A Coulomb centre in an anisotropic trap

(a) A particle in three dimensions has H = p₁² + p₂² + p₃² − 2/r + x²/16 + y² + z²/16, with ħ = 1 and momenta p₁, p₂, p₃ along x, y, z. Enclose its lowest energy E₀.
(b) As in (a), with H = p₁² + p₂² + p₃² − 2/r + x²/16 + 4y² + z²/16.

Bounds are rounded outwards (lower ones down, upper ones up). Gaps and percentages come from the rounded numbers as printed.

(a) Split the coefficient of pᵢ² as sᵢ² + tᵢ². Expanding Σ‖(sᵢ∂ᵢ + κxᵢ/r)ψ‖² ≥ 0 gives Σsᵢ²pᵢ² ≥ (κ/r)Σsᵢ(1 − xᵢ²/r²) − κ², and the last sum is at least that of the two smallest sᵢ, so κ can be set to cancel the Coulomb term. The rest of each kinetic term goes to the trap, as t²p² + w²x² ≥ tw.

All of the kinetic energy: s = (1, 1, 1) needs κ = 2/(1 + 1) = 1, so E₀ ≥ −1.

One share for all axes: s = (12/13, 12/13, 12/13) leaves t = (5/13, 5/13, 5/13), and needs κ = 2/(12/13 + 12/13) = 13/12, so E₀ ≥ −169/144 + 5/52 + 5/13 + 5/52 = −1117/1872 > −0.597.

A share for each axis: s = (24/25, 4/5, 24/25) leaves t = (7/25, 3/5, 7/25), and needs κ = 2/(4/5 + 24/25) = 25/22, so E₀ ≥ −625/484 + 7/100 + 3/5 + 7/100 = −6671/12100 > −0.552.

A radial state sees the averages over the axes, (−∇² + V) with V = 3r²/8 − 2/r; call the bracket's lowest level ε. Take ψ = (1 + 2r)φ with φ = e^(−2r), so that ψ′/φ = −4r. Averaging over the normalized φ², ⟨rⁿ⁺¹⟩/⟨rⁿ⟩ = (n + 3)/4, so ⟨1/r⟩ = 2, ⟨r⟩ = 3/4, ⟨r²⟩ = 3/4, ⟨r³⟩ = 15/16 and ⟨r⁴⟩ = 45/32. Then
  norm = ⟨4r² + 4r + 1⟩ = 3 + 3 + 1 = 7
  kinetic = ⟨16r²⟩ = 12
  potential = ⟨3r⁴/2 + 3r³/2 + 3r²/8 − 8r − 8 − 2/r⟩ = 135/64 + 45/32 + 9/32 − 6 − 8 − 4 = −909/64
and ε ≤ (12 − 909/64)/7 = −141/448 < −0.314. Hence E₀ ≤ ε ≤ −141/448 < −0.314.

So −0.552 ≤ E₀ ≤ −0.314, a gap of 14% of the kinetic energy (1.71). Numerically (uncertified) E₀ ≈ −0.4085. On the same scale the lower bounds −1.000, −0.597 and −0.552 miss it by 35%, 11% and 8.4%, and the upper by 5.5%.

(b) All of the kinetic energy: s = (1, 1, 1) needs κ = 2/(1 + 1) = 1, so E₀ ≥ −1.

One share for all axes: s = (4/5, 4/5, 4/5) leaves t = (3/5, 3/5, 3/5), and needs κ = 2/(4/5 + 4/5) = 5/4, so E₀ ≥ −25/16 + 3/20 + 6/5 + 3/20 = −1/16 > −0.07.

A share for each axis: s = (24/25, 3/5, 24/25) leaves t = (7/25, 4/5, 7/25), and needs κ = 2/(3/5 + 24/25) = 50/39, so E₀ ≥ −2500/1521 + 7/100 + 8/5 + 7/100 = 7327/76050 > 0.09.

A radial state sees the averages over the axes, (−∇² + V) with V = 11r²/8 − 2/r; call the bracket's lowest level ε. Take ψ = (1 + 2r)φ with φ = e^(−5r/2), so that ψ′/φ = −5r − 1/2. Averaging over the normalized φ², ⟨rⁿ⁺¹⟩/⟨rⁿ⟩ = (n + 3)/5, so ⟨1/r⟩ = 5/2, ⟨r⟩ = 3/5, ⟨r²⟩ = 12/25, ⟨r³⟩ = 12/25 and ⟨r⁴⟩ = 72/125. Then
  norm = ⟨4r² + 4r + 1⟩ = 48/25 + 12/5 + 1 = 133/25
  kinetic = ⟨25r² + 5r + 1/4⟩ = 12 + 3 + 1/4 = 61/4
  potential = ⟨11r⁴/2 + 11r³/2 + 11r²/8 − 8r − 8 − 2/r⟩ = 396/125 + 66/25 + 33/50 − 24/5 − 8 − 5 = −2833/250
and ε ≤ (61/4 − 2833/250)/(133/25) = 1959/2660 < 0.74. Hence E₀ ≤ ε ≤ 1959/2660 < 0.74.

So 0.09 ≤ E₀ ≤ 0.74, a gap of 28% of the kinetic energy (2.33). Numerically (uncertified) E₀ ≈ 0.377. On the same scale the lower bounds −1.00, −0.07 and 0.09 miss it by 59%, 19% and 12%, and the upper by 16%.